Using the spin of an open shell in a 2-RDM bound: 7 electrons in 6 orbitals of the radical O[AsH]

The radical AsH₂O (SMILES O[AsH]). Bond lengths in Å: O–As 1.80; O–H3 0.96. We keep 7 electrons in 6 localized ROHF/def2-SVP orbitals of the doublet, and freeze the other 36. Filled in the mean field: 1 = σ(O–H3), 2 = σ(O–As), 3 = p(O). Half filled: 4 = p(As). Empty: 5 = σ*(O–As), 6 = σ*(O–H3).

H = Σ h_pq E_pq + ½ Σ (pq|rs)(E_pq E_rs − δ_qr E_ps), where E_pq = a_p†a_q + b_p†b_q, and a and b annihilate up and down electrons. Our bounds are for this finite model, defined by these rounded integrals, with h_pq = h_qp, (pq|rs) = (qp|rs) = (rs|pq) and all others zero. Repulsion integrals under 6 were replaced by their mean field. All energies are in millihartree.
h11 = −4306, h22 = −4195, h33 = −3851, h44 = −1997, h55 = −2498, h66 = −2903, h12 = −329, h15 = −26, h16 = −659, h25 = −702, h26 = −25, h34 = 400, h56 = 5
(11|11) = 846, (11|22) = 555, (11|33) = 618, (11|44) = 251, (11|55) = 375, (11|66) = 710, (22|22) = 768, (22|33) = 621, (22|44) = 323, (22|55) = 492, (22|66) = 487, (33|33) = 699, (33|44) = 285, (33|55) = 414, (33|66) = 534, (44|44) = 382, (44|55) = 336, (44|66) = 232, (55|55) = 413, (55|66) = 339, (66|66) = 679
(12|12) = 34, (13|13) = 53, (15|15) = 14, (16|16) = 177, (23|23) = 62, (24|24) = 6, (25|25) = 119, (26|26) = 22, (34|34) = 37, (35|35) = 17, (36|36) = 23, (45|45) = 20, (56|56) = 11
(11|12) = 42, (11|16) = 94, (11|25) = 145, (11|26) = 24, (11|34) = −99, (11|56) = −9, (22|12) = 37, (22|15) = 18, (22|16) = 138, (22|25) = 156, (22|34) = −67, (22|56) = −10, (33|12) = 26, (33|16) = 154, (33|25) = 157, (33|34) = −108, (33|56) = −15, (44|15) = 11, (44|16) = 29, (44|25) = −26, (44|34) = 24, (44|56) = −6, (55|12) = 13, (55|15) = 11, (55|16) = 75, (55|25) = 43, (55|34) = −17, (55|56) = −11, (66|12) = 23, (66|16) = 23, (66|25) = 122, (66|26) = 16, (66|34) = −80, (66|56) = −11
(12|15) = 17, (12|16) = 11, (12|25) = 13, (12|26) = 22, (12|56) = 14, (13|14) = −15, (13|23) = 27, (13|35) = 6, (13|36) = 27, (13|46) = −9, (14|23) = −9, (14|36) = −8, (15|26) = 12, (15|56) = 9, (16|25) = 66, (16|26) = −7, (16|34) = −37, (16|56) = −8, (23|35) = 18, (23|36) = 12, (23|45) = −17, (24|35) = −8, (24|45) = −7, (25|34) = −51, (26|56) = 13, (36|46) = −7

How cheaply can we narrow the window on the energy E of the lowest doublet, and how much comes from its spin alone? The variational 2-RDM (two-electron reduced density matrix) lower bound, or bootstrap, is a semidefinite program. Its unknowns are the one- and two-body moments (expectation values), and it minimizes ⟨H⟩ under conditions that the true state meets. The moments that it finds, the minimizer, need not be those of any state. They can be taken real, and averaged over spin rotations and the changes of orbitals' signs that leave H unchanged. For an open shell, averaging over rotations makes the program smaller but the bound weaker. We start with the sum rules ⟨N⟩ = 7, ⟨E_pq N⟩ = 7⟨E_pq⟩ and ⟨S²⟩ = ¾, and with ⟨O†O⟩ ≥ 0 for every O that removes two electrons (the P condition), adds two (Q) or moves one (G). Our plan from the start is to take the state with Sz = S in place of the average over rotations. In the first step we compare that with some cheap conditions, and then we set a target for the gap. At each later step we try further conditions, going on to larger ones, up to a limit, if none gains much. We shortlist them by their results, and from that list keep the cheapest that meets the target, or else the cheapest that gains at least two thirds as much as the best.

For orbital 1, say, α1 = a1†a1, β1 = b1†b1, α1′ = 1 − α1, n1 = E11, m1 = 2 − n1, q1 = n1 − 1, S1 is its spin, and z1, s1 and d1 project on zero, single and double occupation. A configuration lists the number of electrons in each orbital. The upper bound comes from a trial state, here the lowest doublet eigenvector, at −15870.891. Its main configurations, with their weights rounded down, are 222100 97.7%, 022102 0.67%, 202120 0.50%, 211210 0.31%, 112111 0.26%, 221200 0.21%. Numbers are computed in floating point unless they are called proved. Proved bounds are rounded outwards. Unproved energies and gains can be off by 1 in their last digit, as we round them so that they add up. Working uses the printed numbers, an expectation value given without working uses the unrounded moments, and a 0 may be a small number rounded.

Step 1. P, Q and G give −15874.188, which leaves a gap of 3.297. We show a few of the moments, rounded, in units of 10⁻⁴. We mostly pick ones that differ a lot from the trial state's, or that a test below depends on.
moment | meaning | trial state | minimizer
m2q4 | holes in σ(O–As) times excess electrons in p(As) | 34 | −36
n5n6 | electrons in σ*(O–As) times electrons in σ*(O–H3) | 30 | 208
q4n5 | excess electrons in p(As) times electrons in σ*(O–As) | 34 | −46
S1·S4 | spin correlation of σ(O–H3) and p(As) | 0 | 19
S2·S4 | spin correlation of σ(O–As) and p(As) | −3 | 10
S3·S4 | spin correlation of p(O) and p(As) | 0 | −24
E52E43 | electrons from σ(O–As) to σ*(O–As) and from p(O) to p(As) | 776 | 972
Against the trial state, the minimizer changes the terms of H that move no electrons by +4.25. Among the others, it saves most on moving two electrons from σ(O–As) and p(O) to p(As) and σ*(O–As) (−1.99), then a pair from σ(O–As) to σ*(O–As) (−1.03), then a pair from σ(O–H3) to σ*(O–H3) (−0.93).

In this step we search separately for inequalities that involve the total spin, and reserve up to two numbered tests for them, even if other kinds of test promise more. To find the other numbered tests, we scan thousands of simple inequalities and equations at the minimizer, and pick a few that it breaks, favouring short ones with a large estimated gain. For contrast, we sometimes add one that it meets.

(1) Let T = S3 + S4, the spin of p(O) and p(As), and R = S − T. They must couple to spin ½, so T·S = ½(S² + T² − R²) is 0 if T² = 0, and otherwise has these ranges: T² = ¾, −¼ to ¾; T² = 2, −½ to 1. So T² − T·S ≥ 0.
⟨T·R⟩ = ⟨S1·S3 + S2·S3 + S3·S5 + S3·S6 + S1·S4 + S2·S4 + S4·S5 + S4·S6⟩ = −11 + (−12) + 6 + 7 + 19 + 10 + 11 + (−11) = 19
With T·S = T² + T·R, ⟨T² − T·S⟩ = ⟨−T·R⟩ = −19, which is impossible. The trial state gives 4.6.

(2) An odd number of electrons in σ(O–As) and p(O) leaves a net spin. With Y = m2 + m3 − 2 q4 − 2 n5 + 1 and T = S2 + S3, Y + 2Tz is odd, so its square is at least 1, and averaging over rotations gives 3Y² + 4T² ≥ 3.
⟨Y²⟩ = ⟨5 + 3 m2 + 3 m3 − 4 q4 + 2 z2 + 2 z3 − 4 s4 + 8 d5 + 2 m2m3 − 4 m2q4 − 4 m2n5 − 4 m3q4 − 4 m3n5 + 8 q4n5⟩ = 50000 + 3(204) + 3(98) − 4(62) + 2(60) + 2(14) − 4(9937) + 8(81) + 2(54) − 4(−36) − 4(337) − 4(52) − 4(90) + 8(−46) = 9674
⟨T²⟩ = ⟨¾ s2 + ¾ s3 + 2 S2·S3⟩ = ¾(83) + ¾(69) + 2(−12) = 90
⟨3Y² + 4T² − 3⟩ = 3(9674) + 4(90) − 30000 = −618, which is impossible. The trial state gives 313. Mixing in 618/931 ≈ 66% of the trial state would repair it, so alone it can close at most that much of the gap.

(3) An orbital that is empty or doubly occupied acts as a spin ½ (Anderson's pseudospin), which adding a pair flips. W = ¼[(n2 − 1)(n4 − 1) + (E24² + E42²)] is a product of the pseudospins of σ(O–As) and p(As). It is ¼ or −¾ if neither is singly occupied, and otherwise 0. So W ≤ ¼(1 − s4).
⟨¼(1 − s4) − W⟩ = ⟨¼ − ¼ q4 − ¼ s4 + ¼ m2q4 − ½ E42²⟩ = 2500 − ¼(62) − ¼(9937) + ¼(−36) − ½(5) = −11.25, which is impossible. The trial state gives 9. So alone it can close at most 11.25/20.25 ≈ 56% of the gap.

Erdahl's T1 condition is ⟨O†O + OO†⟩ ≥ 0 for any sum O of products of three annihilators. The three-body terms cancel. T2 is like T1, but for products of a creator followed by two annihilators. T2′ extends T2 by letting each of its two squares add its own single annihilators, on any of the same orbitals, to O. Three sets in braces give the orbitals for each of O's three factors. We can ask that a few orbitals have a positive reduced density matrix, with only the electron numbers and spins that the other orbitals can complete. Its higher moments are new unknowns, shared with any other condition on those orbitals.
A condition's cost is its number of Lagrange multipliers: one for an equation or inequality, and r(r + 1)/2 for each spin block with r rows, which makes 2034 for P, Q and G. Its least eigenvalue is that of its matrix at the current minimizer, in the moments' units, with a row for each distinct product of operators. Its gain is the rise in the bound when we add it and solve again. A density matrix has a row for each allowed state. Higher moments are chosen to make the least eigenvalue as large as possible, even where kept conditions share them.
Instead of averaging over rotations, we can take the member |ψ⟩ of the multiplet with Sz = S. Its up and down moments are then separate unknowns, the sum rules say that N↑ − 4, N↓ − 3 and S₊ = Σ a_p†b_p annihilate it, and each block has one change in Sz instead of one spin.
To search for good orbitals for a type of condition, we estimate the gains of many choices, solve with up to three of the most promising, and list the best. Other candidates may just take the orbitals of a numbered test. In all we solve with 13 conditions, and list 9.
condition | cost | least eigenvalue | gain
(3) alone | 1 | – | 0.103
(2) alone | 1 | – | 0.407
(1) for every choice of orbitals | 15 | – | 0.075
(3) for every choice of orbitals | 30 | – | 0.126
density matrix of {2,4,5} | 104 | −3.1 | 0.672
T2 on {5,6}†{1,6}{2,6} | 126 | −24 | 0.491
T1 on {2,5}{4,5}{2,3,4} | 130 | −50 | 1.192
T2′ on {2,5}†{4}{2,3,4,5} | 274 | −44 | 0.744
P, Q and G for Sz = S | 5772 | – | 2.016
Taking Sz = S gains most in this table, but we put a low cap on the others' cost. Adding all of T1 instead would gain 2.246 at a cost of 2695. As planned, we take Sz = S from now on, and the gap falls to 1.281. We set a target of 0.2.

Step 2.
moment | meaning | trial state | minimizer
m3n6 | holes in p(O) times electrons in σ*(O–H3) | 16 | 50
n5n6 | electrons in σ*(O–As) times electrons in σ*(O–H3) | 30 | 94
α4 − β4 | spin density of p(As) | 9933 | 9908
α5 − β5 | spin density of σ*(O–As) | 12 | 26
E61² | a pair from σ(O–H3) to σ*(O–H3) | −1644 | −1691

The negative eigenvalues of the whole T1 matrix, over spin orbitals, add up to −278 in those units, with most weight on products of the orbitals 126 (11%), 136 (9%), 445 (8%) and 345 (5%). Those of T2 add up to −1437, led by 5†16 (4%), 6†16 (3%), 1†46 (2%) and 4†16 (2%).

(4) This tests the amplitude for moving an electron from σ(O–H3) to σ*(O–As) with the T1 operators u = a1b3a6, v = b3a5a6 and w = a2b3a6, writing (u,v) for ⟨u†v + vu†⟩.
(u,u) = ⟨α1β3α6 + α1′β3′α6′⟩ = ⟨α6 + α1′β3′ − α1′α6 − β3′α6⟩ = 103 + 11 − 92 − 27 = −5, which is already impossible
(v,v) = ⟨β3α5α6 + β3′α5′α6′⟩ = ⟨β3′ − β3′α5 − β3′α6 + α5α6⟩ = 75 − 31 − 27 + 22 = 39
(w,w) = ⟨α2β3α6 + α2′β3′α6′⟩ = ⟨α6 + α2′β3′ − α2′α6 − β3′α6⟩ = 103 + 25 − 12 − 27 = 89
(u,v) = ⟨a5†a1β3′ − a5†a1α6⟩ = −9 − (−1) = −8
(u,w) = ⟨−a2†a1β3′ + a2†a1α6⟩ = −6 + 13 = 7
(v,w) = ⟨a5†a2β3′ − a5†a2α6⟩ = 28 − 5 = 23
For O = 9u + 2v − w, (O,O) = 81(−5) + 4(39) + 89 + 36(−8) − 18(7) − 4(23) = −666, which is impossible. The trial state gives 234. So alone it can close at most 666/900 ≈ 74% of the gap.

(5) In a doublet, the spins of p(O) and p(As) are correlated equally along every axis, since 3 S3z S4z − S3·S4 has spin 2, which can't couple ½ to ½.
⟨3 S3z S4z − S3·S4⟩ = ⟨−½ α3′α4 + ½ β3′α4 + ½ α3′β4 + a3†b4†b3a4 − ½ β3′β4⟩ = −½(10) + ½(62) + ½(3) + 4 − ½(73) = −5, which is impossible.

(6) X = α1′ + β3′ − α6 takes integer values, so X(X − 1) ≥ 0.
⟨½X(X − 1)⟩ = ⟨α6 + α1′β3′ − α1′α6 − β3′α6⟩ = 103 + 11 − 92 − 27 = −5, which is impossible. The trial state gives 4.3. So alone it can close at most 5/9.3 ≈ 54% of the gap.

Braces limit O to some orbitals. Spin-resolved P, Q and G count only the part of O|ψ⟩ whose spin equals its Sz = M ≥ 0. With O′ = [S₊, O] and O″ = [S₊, O′], its squared norm is ⟨O†O⟩ − ⟨O′†O′⟩/(2M + 2) + ⟨O″†O″⟩/(2(2M + 2)(2M + 3)). The quadrupole sum rules say that all two-body operators of spin 2 have zero expectation in a doublet.
We solve with 21 conditions, and list 12. From a long list like this one we also drop some at random, but never the best of all.
condition | cost | least eigenvalue | gain
(6) alone | 1 | – | 0.026
(4) alone | 1 | – | 0.050
(6) for every choice of orbitals | 60 | – | 0.026
T1 on {3}{6}{1,2,5} | 102 | −7.4 | 0.072
quadrupole sum rules | 120 | – | 0.160
T1 on {1,5,6}{1,5,6}{2,5,6} | 482 | −7.3 | 0.173
T1 on {2,3,4,5} | 620 | −10 | 0.190
spin-resolved Q | 786 | −1.8 | 0.014
spin-resolved P | 786 | −0.39 | 0.004
density matrices of {1,2,6}, {1,5,6}, {2,3,4} and {2,5,6} | 872 | – | 0.321
T2 on {5,6}†{5,6}{1,2,6} | 1166 | −11 | 0.192
spin-resolved G | 3294 | −5.0 | 0.103
We keep the density matrices of {1,2,6}, {1,5,6}, {2,3,4} and {2,5,6}, and the gap falls to 0.960.

Step 3. The unit is now 10⁻⁵.
moment | meaning | trial state | minimizer
m3n6 | holes in p(O) times electrons in σ*(O–H3) | 164 | 423
α4 − β4 | spin density of p(As) | 99330 | 99187
α5 − β5 | spin density of σ*(O–As) | 119 | 188
E61² | a pair from σ(O–H3) to σ*(O–H3) | −16445 | −16774
E21E65 | electrons from σ(O–H3) to σ(O–As) and from σ*(O–As) to σ*(O–H3) | −1329 | −1513

The negative eigenvalues of T1 add up to −1488, led by 136 (11%), 445 (8%), 356 (7%) and 156 (7%). Those of T2 add up to −7018, led by 6†16 (3%), 4†16 (3%), 1†16 (3%) and 6†56 (3%).

(7) The spin of p(O) can couple to σ*(O–H3) only while that holds one electron, and S3·S6 is −¾ in a singlet and ¼ in a triplet. So S3·S6 ≤ ¼ s6.
⟨¼ s6 − S3·S6⟩ = ¼(359) − 52 ≈ 38, so it holds. The trial state gives 69.

(8) In a doublet, the spins of p(As) and σ*(O–As) are correlated equally along every axis, since S4·S5 − 3 S4z S5z has spin 2, which can't couple ½ to ½.
⟨S4·S5 − 3 S4z S5z⟩ = ⟨−½ α4α5 + ½ β4α5 + ½ α4β5 − a4†b5†b4a5 − ½ β4β5⟩ = −½(955) + ½(254) + ½(818) − 24 − ½(154) = −42.5, which is impossible.

(9) This tests the amplitude for moving two electrons from σ(O–H3) and σ*(O–As) to σ(O–As) and σ*(O–H3) with the T1 operators u = a1a5b6, v = a1b5a6 and w = a2a6b6.
(u,u) = ⟨α1α5β6 + α1′α5′β6′⟩ = ⟨α1′ − α1′α5 − α1′β6 + α5β6⟩ = 934 − 137 − 741 + 146 = 202
(v,v) = ⟨α1β5α6 + α1′β5′α6′⟩ = ⟨α1′ − α1′β5 − α1′α6 + β5α6⟩ = 934 − 124 − 911 + 171 = 70
(w,w) = ⟨α2α6β6 + α2′α6′β6′⟩ = ⟨α2′ − α2′α6 − α2′β6 + α6β6⟩ = 934 − 131 − 137 + 792 = 1458
(u,v) = ⟨−a5†b6†b5a6⟩ = −40
(u,w) = ⟨a2†a6†a5a1⟩ = −601
(v,w) = ⟨−a2†b6†b5a1⟩ = 179
For O = 2u − v + w, (O,O) = 4(202) + 70 + 1458 − 4(−40) + 4(−601) − 2(179) = −266, which is impossible. The trial state gives 85.

We solve with 21 conditions, and list 12.
condition | cost | least eigenvalue | gain
(7) alone | 1 | – | 0.000
(9) with any coefficients | 6 | −48 | 0.029
T1 on {6}{1,2}{5,6} | 78 | −50 | 0.039
quadrupole sum rules | 120 | – | 0.089
T1 on {1,2,5,6} | 620 | −58 | 0.101
spin-resolved P | 786 | −4.7 | 0.005
spin-resolved Q | 786 | −19 | 0.022
T1 on {1,2,3}{3,5,6}{3,5,6} | 1048 | −62 | 0.117
T2 on {5,6}†{5,6}{1,2,6} | 1166 | −35 | 0.054
T1 on {2,5,6}{1,2,3,6}{1,3,5,6} | 2462 | −71 | 0.241
T1 on {1,2,3,5,6} | 2660 | −72 | 0.271
spin-resolved G | 3294 | −24 | 0.073
We keep T1 on {2,5,6}{1,2,3,6}{1,3,5,6}, and the gap falls to 0.719.

Step 4. The unit is now 10⁻⁴.
moment | meaning | trial state | minimizer
m3n6 | holes in p(O) times electrons in σ*(O–H3) | 16 | 41
q4n5 | excess electrons in p(As) times electrons in σ*(O–As) | 34 | 23
α4 − β4 | spin density of p(As) | 9933 | 9920
α5 − β5 | spin density of σ*(O–As) | 12 | 17
E51E62 | electrons from σ(O–H3) to σ*(O–As) and from σ(O–As) to σ*(O–H3) | 226 | 173
Against the trial state, the minimizer changes the terms of H that move no electrons by +1.41. Among the others, it saves most on moving two electrons from σ(O–H3) and σ(O–As) to σ*(O–As) and σ*(O–H3) (−0.36), then a pair from σ(O–H3) to σ*(O–H3) (−0.29), then a pair from σ(O–As) to σ*(O–As) (−0.24).

The negative eigenvalues of T1 add up to −89, led by 445 (10%), 356 (7%), 124 (6%) and 136 (6%). Those of T2 add up to −501, led by 6†16 (3%), 1†16 (3%), 1†35 (2%) and 3†45 (2%).

(10) This tests the amplitude for moving two electrons from σ(O–As) and p(O) to p(As) and σ*(O–As) with the T1 operators u = a4b4a5, v = b3a4a5, w = a4b4a6 and x = a2b3a4.
(u,u) = ⟨α4β4α5 + α4′β4′α5′⟩ = ⟨1 − α4 − β4 − α5 + α4β4 + α4α5 + β4α5⟩ = 17
(v,v) = ⟨β3α4α5 + β3′α4′α5′⟩ = ⟨β3′ − β3′α4 − β3′α5 + α4α5⟩ = 73
(w,w) = ⟨α4β4α6 + α4′β4′α6′⟩ = ⟨1 − α4 − β4 − α6 + α4β4 + α4α6 + β4α6⟩ = 11
(x,x) = ⟨α2β3α4 + α2′β3′α4′⟩ = ⟨α4 + α2′β3′ − α2′α4 − β3′α4⟩ = 9856
(u,v) = ⟨b4†b3 − b4†b3α4 − b4†b3α5⟩ = 18
(u,w) = ⟨−a6†a5 + a6†a5α4 + a6†a5β4⟩ = −3
(u,x) = ⟨−a5†b4†b3a2⟩ = −442
(v,w) = ⟨−a6†b4†b3a5⟩ = −2
(v,x) = ⟨−a5†a2β3′ + a5†a2α4⟩ = −183
(w,x) = ⟨−a6†b4†b3a2⟩ = 11
For O = 20u − 3v + 3w + x, (O,O) = 400(17) + 9(73) + 9(11) + 9856 − 120(18) + 120(−3) + 40(−442) − 18(−2) − 6(−183) + 6(11) = −1588, which is impossible. The trial state gives 791. So alone it can close at most 1588/2379 ≈ 67% of the gap.

We solve with 17 conditions, and list 12.
condition | cost | least eigenvalue | gain
(10) alone | 1 | – | 0.016
quadrupole sum rules | 120 | – | 0.057
T1 on {4}{3,4}{2,5,6} | 168 | −4.8 | 0.044
T1 on {2,3,4,5} | 620 | −4.6 | 0.056
spin-resolved Q | 786 | −1.3 | 0.015
spin-resolved P | 786 | −0.20 | 0.002
T2′ on {3,4,5} | 1896 | −1.7 | 0.007
T1 on {1,2,3,5,6} | 2660 | −1.2 | 0.030
T1 on {1,2,3,4,5} | 2660 | −5.1 | 0.108
T2 on {2,3,4}†{3,4}{2,3,4,5} | 2892 | −2.8 | 0.023
spin-resolved G | 3294 | −1.6 | 0.041
all of T1 | 8610 | −7.1 | 0.386
The last addition has cut the gain of T1 on {1,2,3,5,6} from 0.271 to 0.030. We keep all of T1, and the gap falls to 0.333.

Step 5. The unit is now 10⁻⁵.
moment | meaning | trial state | minimizer
d6 | σ*(O–H3) doubly occupied | 742 | 757
n5 | electrons in σ*(O–As) | 1764 | 1837
α4 − β4 | spin density of p(As) | 99330 | 99274
α5 − β5 | spin density of σ*(O–As) | 119 | 143
E51E62 | electrons from σ(O–H3) to σ*(O–As) and from σ(O–As) to σ*(O–H3) | 2259 | 1904

The whole T1 matrix has hardly any negative part. The negative eigenvalues of T2 add up to −765, led by 6†16 (6%), 2†25 (4%), 1†16 (4%) and 6†56 (3%).

(11) This tests the amplitude for moving two electrons from σ(O–H3) and σ*(O–As) to σ(O–As) and σ*(O–H3) with the T2 operators u = a6†b1b6, v = a3†b1b3, w = a5†b2b6 and x = a3†b3b6.
(u,u) = ⟨β1α6′β6 + β1′α6β6′⟩ = ⟨β6 + β1′α6 − β1′β6 − α6β6⟩ = 923 + 727 − 870 − 757 = 23
(v,v) = ⟨β1α3′β3 + β1′α3β3′⟩ = ⟨α3′ − β1′α3′ + β1′β3′ − α3′β3′⟩ = 58 − 11 + 36 − 42 = 41
(w,w) = ⟨β2α5′β6 + β2′α5β6′⟩ = ⟨β6 + β2′α5 − β2′β6 − α5β6⟩ = 923 + 577 − 86 − 130 = 1284
(x,x) = ⟨α3′β3β6 + α3β3′β6′⟩ = ⟨β3′ − α3′β3′ + α3′β6 − β3′β6⟩ = 691 − 42 + 24 − 56 = 617
(u,v) = ⟨−a3†b6†b3a6⟩ = 16
(u,w) = ⟨−a6†b2†b1a5⟩ = 167
(u,x) = ⟨−a6†b3†b1a3⟩ = 51
(v,w) = 0
(v,x) = ⟨−b6†b1α3′ + b6†b1β3′⟩ = −5 + 88 = 83
(w,x) = ⟨−a5†b3†b2a3⟩ = 43
For O = 16u − 4v − 2w − x, (O,O) = 256(23) + 16(41) + 4(1284) + 617 − 128(16) − 64(167) − 32(51) + 16(0) + 8(83) + 4(43) = −1235, which is impossible. The trial state gives 622.

We solve with 14 conditions, and list 12.
condition | cost | least eigenvalue | gain
(11) with any coefficients | 10 | −4.8 | 0.006
quadrupole sum rules | 120 | – | 0.014
spin-resolved Q | 786 | −3.0 | 0.002
spin-resolved P | 786 | −0.11 | 0.000
density matrices of {1,2,3}, {1,2,4}, {1,2,5} and {1,3,4} | 872 | – | 0.016
T2 on {3,5,6}†{3,6}{1,2,3} | 2592 | −5.2 | 0.006
T1 on {1,2,3,4,5} | 2660 | 0.36 | 0.000
spin-resolved G | 3294 | −3.2 | 0.006
T2 on {1,2,5,6}†{1,2,5}{1,2,5,6} | 7740 | −13 | 0.030
T2 on {1,2,5,6} | 8432 | −14 | 0.033
T2′ on {1,2,5,6} | 9912 | −16 | 0.037
T2 on {1,2,3,4,5,6}†{1,2,3,5,6}{1,2,3,5,6} | 47970 | −17 | 0.084
We keep T2 on {1,2,3,4,5,6}†{1,2,3,5,6}{1,2,3,5,6}, and the gap falls to 0.249.

In one more step we solve with 8 conditions, but the one that we would keep narrows the gap by only 4%. We stop without it.

The bound falls short of the target. All three spin-resolved conditions and the quadrupole sum rules, in place of our additions, would leave 1.014. Leaving out each addition in turn would lose 0.000, 0.000, 0.096 and 0.084. For comparison, P, Q and G for Sz = S would leave 0.348 with all of T1 at a cost of 8610, or 0.024 with all of T2′ at a cost of 109632.

For the conditions that we kept, the Lagrange multipliers write H as a constant plus terms with nonnegative expectation values (a sum-of-squares certificate, too long to print). Rounding them and the trial state, checking in exact arithmetic and rounding the result outwards proves −15871.140 ≤ E ≤ −15870.891.
Evaluating the certificate in the trial state shows where the remaining gap is, rounded so as to add up: 0.003 in P, 0.015 in Q, 0.136 in G, 0.002 in the density matrices of {1,2,6}, {1,5,6}, {2,3,4} and {2,5,6}, 0.034 in all of T1 and 0.059 in T2 on {1,2,3,4,5,6}†{1,2,3,5,6}{1,2,3,5,6}. The other condition has under 0.001.